Anticommuting sets for a cluster–Ising model on an infinite zigzag ladder

Each site has a spin ½ with Pauli matrices X, Y, Z, and a string is a product of these. H is the sum of h over all shifts of the site numbers by multiples of 2. Enclose the ground-state energy per cell, e₀, for
  (a) h = −2Z₁Z₂X₃Z₄Z₅ − 3Z₂Z₃X₄Z₅Z₆ − 2Y₁Y₂ − Y₁Y₃ − 2Y₂Y₃ − 2Y₂Y₄
  (b) h = −3Z₁Z₂X₃Z₄Z₅ − 3Z₂Z₃X₄Z₅Z₆ − Z₁Z₂ − Z₁Z₃ − 4Z₂Z₃ − 2Z₂Z₄
  (c) h = −Z₁Z₂X₃Z₄Z₅ − 4Z₂Z₃X₄Z₅Z₆ − 2Y₁Y₂ − Y₁Y₃ − 2Y₂Y₃ − 2Y₂Y₄

Bounds are rounded outwards (lower ones down, upper ones up). Percentages come from the rounded numbers as printed.

(a) Giving each term its own lowest eigenvalue, e₀ ≥ −12. After averaging the state over shifts, a string and its shifts have the same mean. These terms anticommute:
  Z₁Z₂X₃Z₄Z₅ with Y₄Y₆, Y₅Y₆, Y₅Y₇
  Z₂Z₃X₄Z₅Z₆ with Y₁Y₂, Y₁Y₃, Y₅Y₇, Y₆Y₇, Y₆Y₈
  Y₁Y₃ with Z₃Z₄X₅Z₆Z₇
  Y₂Y₃ with Z₃Z₄X₅Z₆Z₇
  Y₂Y₄ with Z₃Z₄X₅Z₆Z₇, Z₄Z₅X₆Z₇Z₈
A sum Σ aP of mutually anticommuting strings squares to Σ a², so it is at least −√(Σ a²). Splitting the terms into such groups,
  −2Y₂Y₃ − 2Z₃Z₄X₅Z₆Z₇ ≥ −√(4 + 4) = −2√2
  −2Y₂Y₄ − 3Z₄Z₅X₆Z₇Z₈ ≥ −√(4 + 9) = −√13
  −2Y₁Y₂ − Y₁Y₃ ≥ −3 (term by term)
and e₀ ≥ −3 − 2√2 − √13 ≥ −9.4340.

Putting a = ⟨P⟩ gives Σ⟨P⟩² ≤ 1 on any such set. These inequalities can be added with weights, even where the sets overlap. The weighted sets
  2 × {Z₂Z₃X₄Z₅Z₆, Y₁Y₂}
  1 × {Z₂Z₃X₄Z₅Z₆, Y₁Y₃}
  2 × {Z₁Z₂X₃Z₄Z₅, Y₄Y₆}
  1 × {Y₂Y₃, Z₃Z₄X₅Z₆Z₇}
  1 × {Z₂Z₃X₄Z₅Z₆, Y₆Y₇}
add up to 3⟨Z₁Z₂X₃Z₄Z₅⟩² + 4⟨Z₂Z₃X₄Z₅Z₆⟩² + 2⟨Y₁Y₂⟩² + ⟨Y₁Y₃⟩² + 2⟨Y₂Y₃⟩² + 2⟨Y₂Y₄⟩² ≤ 7. By Cauchy–Schwarz, with each squared coupling divided by its coefficient in that sum,
  ⟨h⟩² ≤ 7·(4/3 + 9/4 + 4/2 + 1 + 4/2 + 4/2) = 889/12,
so e₀ ≥ −8.6072.

For an upper bound, start from the uniform mixture with Y₁Y₂ = Y₂Y₃ = 1, repeated every two sites. With c = cos θ and s = sin θ, U = exp(iθG/2) has U†PU = cP + i·sPG if P anticommutes with G. Apply U, with all its repeats, in turn for
  G = Y₁X₂Z₃X₄Z₅Z₆, c₁ = 24/25, s₁ = −7/25
  G = Z₁Z₂X₃Z₄X₅Y₆, c₂ = 40/41, s₂ = −9/41
Only products of the fixed strings have nonzero means in the starting state, so ⟨Z₁Z₂X₃Z₄Z₅⟩ = −c₁s₂ = 216/1025, ⟨Z₂Z₃X₄Z₅Z₆⟩ = −s₁c₂ = 56/205, ⟨Y₁Y₂⟩ = ⟨Y₂Y₃⟩ = c₁c₂ = 192/205, ⟨Y₁Y₃⟩ = ⟨Y₂Y₄⟩ = c₁²c₂² = 36864/42025. This gives ⟨h⟩ = −2·(216/1025) − 3·(56/205) − 2·(192/205) − 36864/42025 − 2·(192/205) − 2·(36864/42025) ≤ −7.6188.

Hence −8.6072 ≤ e₀ ≤ −7.6188, a gap of 13% of the trial energy's depth below the spectrum's mean (at 0). A ring of 12 sites gives −7.679 (uncertified).

(b) Term by term, e₀ ≥ −14. These terms anticommute:
  Z₁Z₂X₃Z₄Z₅ with Z₁Z₃, Z₂Z₃, Z₃Z₄, Z₃Z₅
  Z₂Z₃X₄Z₅Z₆ with Z₂Z₄, Z₃Z₄, Z₄Z₅, Z₄Z₆
Grouping the terms,
  −4Z₂Z₃ − 3Z₁Z₂X₃Z₄Z₅ ≥ −√(16 + 9) = −5
  −2Z₂Z₄ − 3Z₂Z₃X₄Z₅Z₆ ≥ −√(4 + 9) = −√13
  −Z₁Z₂ − Z₁Z₃ ≥ −2 (term by term)
and e₀ ≥ −7 − √13 ≥ −10.6056.

The weighted sets
  1 × {Z₁Z₂X₃Z₄Z₅, Z₁Z₃}
  3 × {Z₁Z₂X₃Z₄Z₅, Z₂Z₃}
  2 × {Z₂Z₃X₄Z₅Z₆, Z₂Z₄}
  1 × {Z₂Z₃X₄Z₅Z₆, Z₃Z₄}
  1 × {Z₂Z₃X₄Z₅Z₆, Z₄Z₅}
add up to 4⟨Z₁Z₂X₃Z₄Z₅⟩² + 4⟨Z₂Z₃X₄Z₅Z₆⟩² + ⟨Z₁Z₂⟩² + ⟨Z₁Z₃⟩² + 4⟨Z₂Z₃⟩² + 2⟨Z₂Z₄⟩² ≤ 8. By Cauchy–Schwarz,
  ⟨h⟩² ≤ 8·(9/4 + 9/4 + 1 + 1 + 16/4 + 4/2) = 100,
so e₀ ≥ −10.

For an upper bound, start from the uniform mixture with Z₂Z₃ = Z₂Z₄ = 1, repeated every two sites. Apply U, with all its repeats, in turn for
  G = Z₁Y₃Z₄Z₅, c₁ = 12/13, s₁ = −5/13
  G = Z₂Z₃Y₄Z₆, c₂ = 24/25, s₂ = −7/25
Then ⟨Z₁Z₂X₃Z₄Z₅⟩ = −s₁c₂ = 24/65, ⟨Z₂Z₃X₄Z₅Z₆⟩ = −c₁s₂ = 84/325, ⟨Z₁Z₂⟩ = ⟨Z₂Z₃⟩ = c₁c₂ = 288/325, ⟨Z₁Z₃⟩ = c₁² = 144/169, ⟨Z₂Z₄⟩ = c₂² = 576/625. This gives ⟨h⟩ = −3·(24/65) − 3·(84/325) − 288/325 − 144/169 − 4·(288/325) − 2·(576/625) ≤ −9.0091.

Hence −10 ≤ e₀ ≤ −9.0091, a gap of 11% of the trial energy's depth below the spectrum's mean (at 0). A ring of 12 sites gives −9.167.

(c) Term by term, e₀ ≥ −12. These terms anticommute:
  Z₁Z₂X₃Z₄Z₅ with Y₄Y₆, Y₅Y₆, Y₅Y₇
  Z₂Z₃X₄Z₅Z₆ with Y₁Y₂, Y₁Y₃, Y₅Y₇, Y₆Y₇, Y₆Y₈
  Y₁Y₃ with Z₃Z₄X₅Z₆Z₇
  Y₂Y₃ with Z₃Z₄X₅Z₆Z₇
  Y₂Y₄ with Z₃Z₄X₅Z₆Z₇, Z₄Z₅X₆Z₇Z₈
Grouping the terms,
  −2Y₂Y₃ − Z₃Z₄X₅Z₆Z₇ ≥ −√(4 + 1) = −√5
  −2Y₂Y₄ − 4Z₄Z₅X₆Z₇Z₈ ≥ −√(4 + 16) = −2√5
  −2Y₁Y₂ − Y₁Y₃ ≥ −3 (term by term)
and e₀ ≥ −3 − 3√5 ≥ −9.7083.

The weighted sets
  4 × {Z₂Z₃X₄Z₅Z₆, Y₁Y₂}
  2 × {Z₂Z₃X₄Z₅Z₆, Y₁Y₃}
  3 × {Z₁Z₂X₃Z₄Z₅, Y₄Y₆}
  4 × {Z₂Z₃X₄Z₅Z₆, Y₆Y₇}
  1 × {Y₂Y₄, Z₄Z₅X₆Z₇Z₈}
add up to 3⟨Z₁Z₂X₃Z₄Z₅⟩² + 11⟨Z₂Z₃X₄Z₅Z₆⟩² + 4⟨Y₁Y₂⟩² + 2⟨Y₁Y₃⟩² + 4⟨Y₂Y₃⟩² + 4⟨Y₂Y₄⟩² ≤ 14. By Cauchy–Schwarz,
  ⟨h⟩² ≤ 14·(1/3 + 16/11 + 4/4 + 1/2 + 4/4 + 4/4) = 2443/33,
so e₀ ≥ −8.6041.

For an upper bound, start from the uniform mixture with Y₁Y₂ = Y₂Y₃ = 1, repeated every two sites. Apply U, with all its repeats, for
  G = Y₁X₂Z₃X₄Z₅Z₆, c₁ = 12/13, s₁ = −5/13
Then ⟨Z₁Z₂X₃Z₄Z₅⟩ = 0, ⟨Z₂Z₃X₄Z₅Z₆⟩ = −s₁ = 5/13, ⟨Y₁Y₂⟩ = ⟨Y₂Y₃⟩ = c₁ = 12/13, ⟨Y₁Y₃⟩ = ⟨Y₂Y₄⟩ = c₁² = 144/169. This gives ⟨h⟩ = −4·(5/13) − 2·(12/13) − 144/169 − 2·(12/13) − 2·(144/169) = −1316/169 ≤ −7.7869.

Hence −8.6041 ≤ e₀ ≤ −7.7869, a gap of 10% of the trial energy's depth below the spectrum's mean (at 0). A ring of 12 sites gives −7.858.